Excited levels of a sum of two powers, bounded by tangent power laws

In the continuum in three dimensions, H = −∇² + V(r) (ħ = 1, mass ½), with V(r) = r − 1/√r. A level (n,ℓ) has n radial nodes and angular momentum ℓ. Bound (0,5), (1,4), (3,1), (0,6), (2,3), (1,5), (0,8), (3,4) and (6,0), with errors relative to each level's kinetic energy.

Bounds are rounded outwards (lower ones down, upper ones up). Errors and gaps come from the printed numbers.

Here V′ = 0.5/r^(3/2) + 1 is positive, and V″ = −0.75/r^(5/2). If V is a convex function of h(r), each tangent c + a h lies below V and bounds every level from below, by min–max. Concavity gives upper bounds. Any contact radius t is valid. The tables round the best t, and give the tangent's a and c, the level in the potential a h, and the bound that results. Errors are measured from the middle of the node count's intervals, in the last table.

For h = −1/r, rV″ + 2V′ = 0.25/r^(3/2) + 2 is positive, so V is convex in h. Then a = 0.5√t + t² and c = 2t − 0.5/√t. The Coulomb levels give E ≥ c − 0.25a²/N², with N = n + ℓ + 1. This is best where t³V′ = 0.5t^(3/2) + t³ equals 2N².
level | N | t | a | c | level of a h | lower | error
(0,5) | 6 | 4.1 | 17.822 | 7.953 | −2.206 | 5.74 | 12%
(1,4) | 6 | 4.1 | 17.822 | 7.953 | −2.206 | 5.74 | 32%
(3,1) | 5 | 3.6 | 13.91 | 6.936 | −1.935 | 5.00 | 74%
(0,6) | 7 | 4.5 | 21.31 | 8.764 | −2.317 | 6.44 | 10%
(2,3) | 6 | 4.1 | 17.822 | 7.953 | −2.206 | 5.74 | 49%
(1,5) | 7 | 4.5 | 21.31 | 8.764 | −2.317 | 6.44 | 28%
(0,8) | 9 | 5.4 | 30.322 | 10.585 | −2.838 | 7.74 | 8.0%
(3,4) | 8 | 5 | 26.12 | 9.776 | −2.665 | 7.11 | 52%
(6,0) | 7 | 4.5 | 21.31 | 8.764 | −2.317 | 6.44 | 91%

For h = r², rV″ − V′ = −1.25/r^(3/2) − 1 is negative, so V is concave in h. Then a = 0.25/t^(5/2) + 0.5/t and c = 0.5t − 1.25/√t. The oscillator gives E ≤ c + M√a, with M = 4n + 2ℓ + 3. This is best where t³V′ = 0.5t^(3/2) + t³ equals 0.5M².
level | M | t | a | c | level of a h | upper | error
(0,5) | 13 | 4.3 | 0.1228 | 1.547 | 4.556 | 6.11 | 4.8%
(1,4) | 15 | 4.8 | 0.1091 | 1.829 | 4.955 | 6.79 | 12%
(3,1) | 17 | 5.2 | 0.1002 | 2.052 | 5.381 | 7.44 | 22%
(0,6) | 15 | 4.8 | 0.10912 | 1.8295 | 4.9550 | 6.785 | 3.9%
(2,3) | 17 | 5.2 | 0.1002 | 2.052 | 5.381 | 7.44 | 16%
(1,5) | 17 | 5.2 | 0.1002 | 2.052 | 5.381 | 7.44 | 10%
(0,8) | 19 | 5.6 | 0.092654 | 2.2718 | 5.7834 | 8.056 | 3.0%
(3,4) | 23 | 6.4 | 0.08054 | 2.706 | 6.527 | 9.24 | 16%
(6,0) | 27 | 7.1 | 0.07228374 | 3.080883 | 7.259122 | 10.35 | 23%

For h = −1/√r, rV″ + 3V′/2 = 1.5 is positive, so V is convex in h. Then a = 1 + 2t^(3/2) and c = 3t. By scaling, E ≥ c + ε a^(4/3), where ε is a node-count bound for −∇² − 1/√r.
level | ε | t | a | c | level of a h | lower | error
(0,5) | −0.14131 | 4.1 | 17.604 | 12.300 | −6.471 | 5.82 | 8.1%
(1,4) | −0.13769 | 4.2 | 18.215 | 12.600 | −6.599 | 6.00 | 21%
(3,1) | −0.14402 | 4.1 | 17.604 | 12.300 | −6.595 | 5.70 | 46%
(0,6) | −0.12774 | 4.6 | 20.732 | 13.800 | −7.275 | 6.52 | 6.9%
(2,3) | −0.13399 | 4.4 | 19.46 | 13.200 | −7.013 | 6.18 | 32%
(1,5) | −0.12494 | 4.7 | 21.379 | 14.100 | −7.413 | 6.68 | 19%
(0,8) | −0.1083 | 5.4 | 26.097 | 16.200 | −8.383 | 7.81 | 5.5%
(3,4) | −0.11022 | 5.3 | 25.403 | 15.900 | −8.231 | 7.66 | 34%
(6,0) | −0.11013 | 5.3 | 25.403 | 15.900 | −8.224 | 7.67 | 55%

For h = r, V″ = −0.75/r^(5/2) is negative, so V is concave in h. Then a = 0.5/t^(3/2) + 1 and c = −1.5/√t. By scaling, E ≤ c + ε a^(2/3), where ε is a node-count bound for −∇² + r.
level | ε | t | a | c | level of a h | upper | error
(0,5) | 6.4931 | 4.2 | 1.05809 | −0.73193 | 6.74218 | 6.0103 | 0.39%
(1,4) | 6.9993 | 4.6 | 1.05068 | −0.6994 | 7.2338 | 6.535 | 1.1%
(3,1) | 7.4057 | 4.9 | 1.0461 | −0.6776 | 7.6316 | 6.954 | 2.7%
(0,6) | 7.156 | 4.7 | 1.049071 | −0.69190 | 7.38823 | 6.6964 | 0.29%
(2,3) | 7.5047 | 4.9 | 1.0461 | −0.6776 | 7.7336 | 7.056 | 1.5%
(1,5) | 7.637 | 5 | 1.04472 | −0.6708 | 7.8630 | 7.193 | 0.81%
(0,8) | 8.3982 | 5.5 | 1.038764 | −0.63960 | 8.61385 | 7.9743 | 0.18%
(3,4) | 9.1684 | 6 | 1.03402 | −0.6124 | 9.3752 | 8.763 | 1.2%
(6,0) | 10.041 | 6.6 | 1.02949 | −0.5839 | 10.2374 | 9.654 | 2.5%

A validated node count gives the true levels. They are shown with the gap between the best bounds above, the uncertified kinetic energy and mean radius, and the local power 1 + rV″/V′ there:
level | E between | envelope gap | ⟨T⟩ | ⟨r⟩ | power
(0,5) | 6.00150 and 6.00151 | 8.5% | 2.25 | 4.25 | 0.92
(1,4) | 6.5095 and 6.5096 | 22% | 2.42 | 4.59 | 0.93
(3,1) | 6.8853 and 6.8854 | 49% | 2.56 | 4.85 | 0.93
(0,6) | 6.68917 and 6.68918 | 7.2% | 2.46 | 4.69 | 0.93
(2,3) | 7.0161 and 7.0162 | 34% | 2.58 | 4.92 | 0.93
(1,5) | 7.1717 and 7.1718 | 20% | 2.62 | 5.01 | 0.94
(0,8) | 7.96913 and 7.96914 | 5.7% | 2.87 | 5.53 | 0.94
(3,4) | 8.7249 and 8.7250 | 35% | 3.13 | 6.04 | 0.95
(6,0) | 9.5682 and 9.5683 | 58% | 3.43 | 6.62 | 0.96

Of the eight steps between these levels in order of energy, the envelopes prove (1,5) < (0,8). Convexity in −1/r itself (Baumgartner–Grosse–Martin) puts (1,4) above (0,5), (2,3) above (1,4) and (1,5) above (0,6), in fact by 0.51, 0.51 and 0.48. Concavity in r² puts (1,4) below (0,6), (3,1) below (2,3) and (2,3) below (1,5), in fact by 0.18, 0.13 and 0.16.